Testing 17 moments of five fermion modes

The c are fermion operators, and n = c†c. Does any state have these means?
  (a) ⟨n₁⟩ = 0.62, ⟨n₄⟩ = 0.68, ⟨n₁n₂⟩ = 0.04, ⟨n₁n₃⟩ = 0.54, ⟨n₁n₄⟩ = 0.34, ⟨n₁n₅⟩ = 0.52, ⟨n₂n₃⟩ = 0.08, ⟨n₂n₄⟩ = 0.28, ⟨n₂n₅⟩ = 0.22, ⟨n₃n₅⟩ = 0.94, ⟨n₄n₅⟩ = 0.24, ⟨n₁c†₂c₅⟩ = 0.2, ⟨n₃c†₂c₅⟩ = 0.18, ⟨n₄c†₁c₂⟩ = 0.04, ⟨n₅c†₁c₂⟩ = −0.42, ⟨c†₁c†₂c₄c₃⟩ = 0.18, ⟨c†₁c†₅c₄c₃⟩ = −0.04
  (b) ⟨n₁⟩ = 0.85, ⟨n₄⟩ = 0.8, ⟨n₁n₂⟩ = 0.55, ⟨n₁n₃⟩ = 0.15, ⟨n₁n₄⟩ = 0.7, ⟨n₁n₅⟩ = 0.3, ⟨n₂n₃⟩ = 0.15, ⟨n₂n₄⟩ = 0.55, ⟨n₂n₅⟩ = 0.15, ⟨n₃n₅⟩ = 0.1, ⟨n₄n₅⟩ = 0.25, ⟨n₁c†₂c₅⟩ = 0.35, ⟨n₃c†₂c₅⟩ = 0.05, ⟨n₄c†₁c₂⟩ = −0.15, ⟨n₅c†₁c₂⟩ = −0.05, ⟨c†₁c†₂c₄c₃⟩ = 0.2, ⟨c†₁c†₅c₄c₃⟩ = 0.05
  (c) ⟨n₁⟩ = 1, ⟨n₄⟩ = 0.76, ⟨n₁n₂⟩ = 0.4, ⟨n₁n₃⟩ = 0.08, ⟨n₁n₄⟩ = 0.38, ⟨n₁n₅⟩ = 0.64, ⟨n₂n₃⟩ = 0.02, ⟨n₂n₄⟩ = 0.16, ⟨n₂n₅⟩ = 0.42, ⟨n₃n₅⟩ = 0.02, ⟨n₄n₅⟩ = 0.4, ⟨n₁c†₂c₅⟩ = 0.04, ⟨n₃c†₂c₅⟩ = 0, ⟨n₄c†₁c₂⟩ = −0.46, ⟨n₅c†₁c₂⟩ = 0.14, ⟨c†₁c†₂c₄c₃⟩ = 0, ⟨c†₁c†₅c₄c₃⟩ = −0.2
  (d) ⟨n₁⟩ = 0.6, ⟨n₄⟩ = 0.4, ⟨n₁n₂⟩ = 0.1, ⟨n₁n₃⟩ = 0, ⟨n₁n₄⟩ = 0.2, ⟨n₁n₅⟩ = 0.4, ⟨n₂n₃⟩ = 0, ⟨n₂n₄⟩ = 0.1, ⟨n₂n₅⟩ = 0.1, ⟨n₃n₅⟩ = 0, ⟨n₄n₅⟩ = 0.1, ⟨n₁c†₂c₅⟩ = 0, ⟨n₃c†₂c₅⟩ = −0.1, ⟨n₄c†₁c₂⟩ = −0.4, ⟨n₅c†₁c₂⟩ = −0.3, ⟨c†₁c†₂c₄c₃⟩ = −0.1, ⟨c†₁c†₅c₄c₃⟩ = 0.3

(a) For A = x₁·c†₁c₃c₂ + x₂·c†₁c₅c₃ + x₃·c†₄c₅c₁ + x₄·c†₄c₅c₂ with real x, every state has ⟨A†A + AA†⟩ = xᵀMx ≥ 0 (the T2 condition). Here Mᵢⱼ is the real part of ⟨Oᵢ†Oⱼ + OⱼOᵢ†⟩, for the operators O in A. The given means are real, so the adjoint of each operator has the same mean:
  M₁₁ = ⟨n₁⟩ − ⟨n₁n₂⟩ − ⟨n₁n₃⟩ + ⟨n₂n₃⟩; M₁₂ = ⟨n₁c†₂c₅⟩ − ⟨n₃c†₂c₅⟩; M₁₃ = 0; M₁₄ = ⟨c†₁c†₅c₄c₃⟩
  M₂₂ = ⟨n₁⟩ − ⟨n₁n₃⟩ − ⟨n₁n₅⟩ + ⟨n₃n₅⟩; M₂₃ = 0; M₂₄ = ⟨c†₁c†₂c₄c₃⟩
  M₃₃ = ⟨n₄⟩ − ⟨n₁n₄⟩ + ⟨n₁n₅⟩ − ⟨n₄n₅⟩; M₃₄ = −⟨n₄c†₁c₂⟩ + ⟨n₅c†₁c₂⟩
  M₄₄ = ⟨n₄⟩ − ⟨n₂n₄⟩ + ⟨n₂n₅⟩ − ⟨n₄n₅⟩
With the given numbers, M = [[0.12, 0.02, 0, −0.04], [0.02, 0.5, 0, 0.18], [0, 0, 0.62, −0.46], [−0.04, 0.18, −0.46, 0.38]]. No principal 2 × 2 minor is negative. Completing squares,
  50xᵀMx = (1/31)(31x₃ − 23x₄)² + (1/6)(6x₁ + x₂ − 2x₄)² + (2/5487)(434x₂ + 59x₄)² − (5171/118)x₂².

The squared forms are independent, so a negative coefficient makes xᵀMx negative for some x, and no state has these means. For example, A = c†₁c₃c₂ − c†₁c₅c₃ + 2c†₄c₅c₁ + 3c†₄c₅c₂ demands 2⟨n₁⟩ + 13⟨n₄⟩ − ⟨n₁n₂⟩ − 2⟨n₁n₃⟩ − 4⟨n₁n₄⟩ + 3⟨n₁n₅⟩ + ⟨n₂n₃⟩ − 9⟨n₂n₄⟩ + 9⟨n₂n₅⟩ + ⟨n₃n₅⟩ − 13⟨n₄n₅⟩ − 2⟨n₁c†₂c₅⟩ + 2⟨n₃c†₂c₅⟩ − 12⟨n₄c†₁c₂⟩ + 12⟨n₅c†₁c₂⟩ − 6⟨c†₁c†₂c₄c₃⟩ + 6⟨c†₁c†₅c₄c₃⟩ ≥ 0, but 2·0.62 + 13·0.68 − 0.04 − 2·0.54 − 4·0.34 + 3·0.52 + 0.08 − 9·0.28 + 9·0.22 + 0.94 − 13·0.24 − 2·0.2 + 2·0.18 − 12·0.04 + 12·(−0.42) − 6·0.18 + 6·(−0.04) = −0.36.

(b) With the given numbers, M = [[0.3, 0.3, 0, 0.05], [0.3, 0.5, 0, 0.2], [0, 0, 0.15, 0.1], [0.05, 0.2, 0.1, 0.15]]. Completing squares,
  20xᵀMx = (1/3)(3x₃ + 2x₄)² + (2/5)(3x₁ + 5x₂ + 2x₄)² + (1/15)(−21x₁ + x₄)² − 27x₁².

No state has these means: A = c†₁c₃c₂ − c†₁c₅c₃ − c†₄c₅c₁ + 2c†₄c₅c₂ demands 2⟨n₁⟩ + 5⟨n₄⟩ − ⟨n₁n₂⟩ − 2⟨n₁n₃⟩ − ⟨n₁n₄⟩ + ⟨n₂n₃⟩ − 4⟨n₂n₄⟩ + 4⟨n₂n₅⟩ + ⟨n₃n₅⟩ − 5⟨n₄n₅⟩ − 2⟨n₁c†₂c₅⟩ + 2⟨n₃c†₂c₅⟩ + 4⟨n₄c†₁c₂⟩ − 4⟨n₅c†₁c₂⟩ − 4⟨c†₁c†₂c₄c₃⟩ + 4⟨c†₁c†₅c₄c₃⟩ ≥ 0, but 2·0.85 + 5·0.8 − 0.55 − 2·0.15 − 0.7 + 0.15 − 4·0.55 + 4·0.15 + 0.1 − 5·0.25 − 2·0.35 + 2·0.05 + 4·(−0.15) − 4·(−0.05) − 4·0.2 + 4·0.05 = −0.05.

(c) With the given numbers, M = [[0.54, 0.04, 0, −0.2], [0.04, 0.3, 0, 0], [0, 0, 0.62, 0.6], [−0.2, 0, 0.6, 0.62]]. Completing squares,
  50xᵀMx = (1/15)(2x₁ + 15x₂)² + (1/31)(31x₃ + 30x₄)² + (1/1891)(−310x₁ + 61x₄)² − (22039/915)x₁².

No state has these means: A = c†₁c₃c₂ − 2c†₄c₅c₁ + 2c†₄c₅c₂ demands ⟨n₁⟩ + 8⟨n₄⟩ − ⟨n₁n₂⟩ − ⟨n₁n₃⟩ − 4⟨n₁n₄⟩ + 4⟨n₁n₅⟩ + ⟨n₂n₃⟩ − 4⟨n₂n₄⟩ + 4⟨n₂n₅⟩ − 8⟨n₄n₅⟩ + 8⟨n₄c†₁c₂⟩ − 8⟨n₅c†₁c₂⟩ + 4⟨c†₁c†₅c₄c₃⟩ ≥ 0, but 1 + 8·0.76 − 0.4 − 0.08 − 4·0.38 + 4·0.64 + 0.02 − 4·0.16 + 4·0.42 − 8·0.4 + 8·(−0.46) − 8·0.14 + 4·(−0.2) = −0.1.

(d) With the given numbers, M = [[0.5, 0.1, 0, 0.3], [0.1, 0.2, 0, −0.1], [0, 0, 0.5, 0.1], [0.3, −0.1, 0.1, 0.3]]. Completing squares,
  10xᵀMx = (1/5)(5x₃ + x₄)² + (1/2)(x₁ + 2x₂ − x₄)² + (1/18)(9x₁ + 7x₄)² − (19/45)x₄².

No state has these means: A = 2c†₁c₃c₂ − 2c†₁c₅c₃ + c†₄c₅c₁ − 3c†₄c₅c₂ demands 8⟨n₁⟩ + 10⟨n₄⟩ − 4⟨n₁n₂⟩ − 8⟨n₁n₃⟩ − ⟨n₁n₄⟩ − 3⟨n₁n₅⟩ + 4⟨n₂n₃⟩ − 9⟨n₂n₄⟩ + 9⟨n₂n₅⟩ + 4⟨n₃n₅⟩ − 10⟨n₄n₅⟩ − 8⟨n₁c†₂c₅⟩ + 8⟨n₃c†₂c₅⟩ + 6⟨n₄c†₁c₂⟩ − 6⟨n₅c†₁c₂⟩ + 12⟨c†₁c†₂c₄c₃⟩ − 12⟨c†₁c†₅c₄c₃⟩ ≥ 0, but 8·0.6 + 10·0.4 − 4·0.1 − 0.2 − 3·0.4 − 9·0.1 + 9·0.1 − 10·0.1 + 8·(−0.1) + 6·(−0.4) − 6·(−0.3) + 12·(−0.1) − 12·0.3 = −0.2.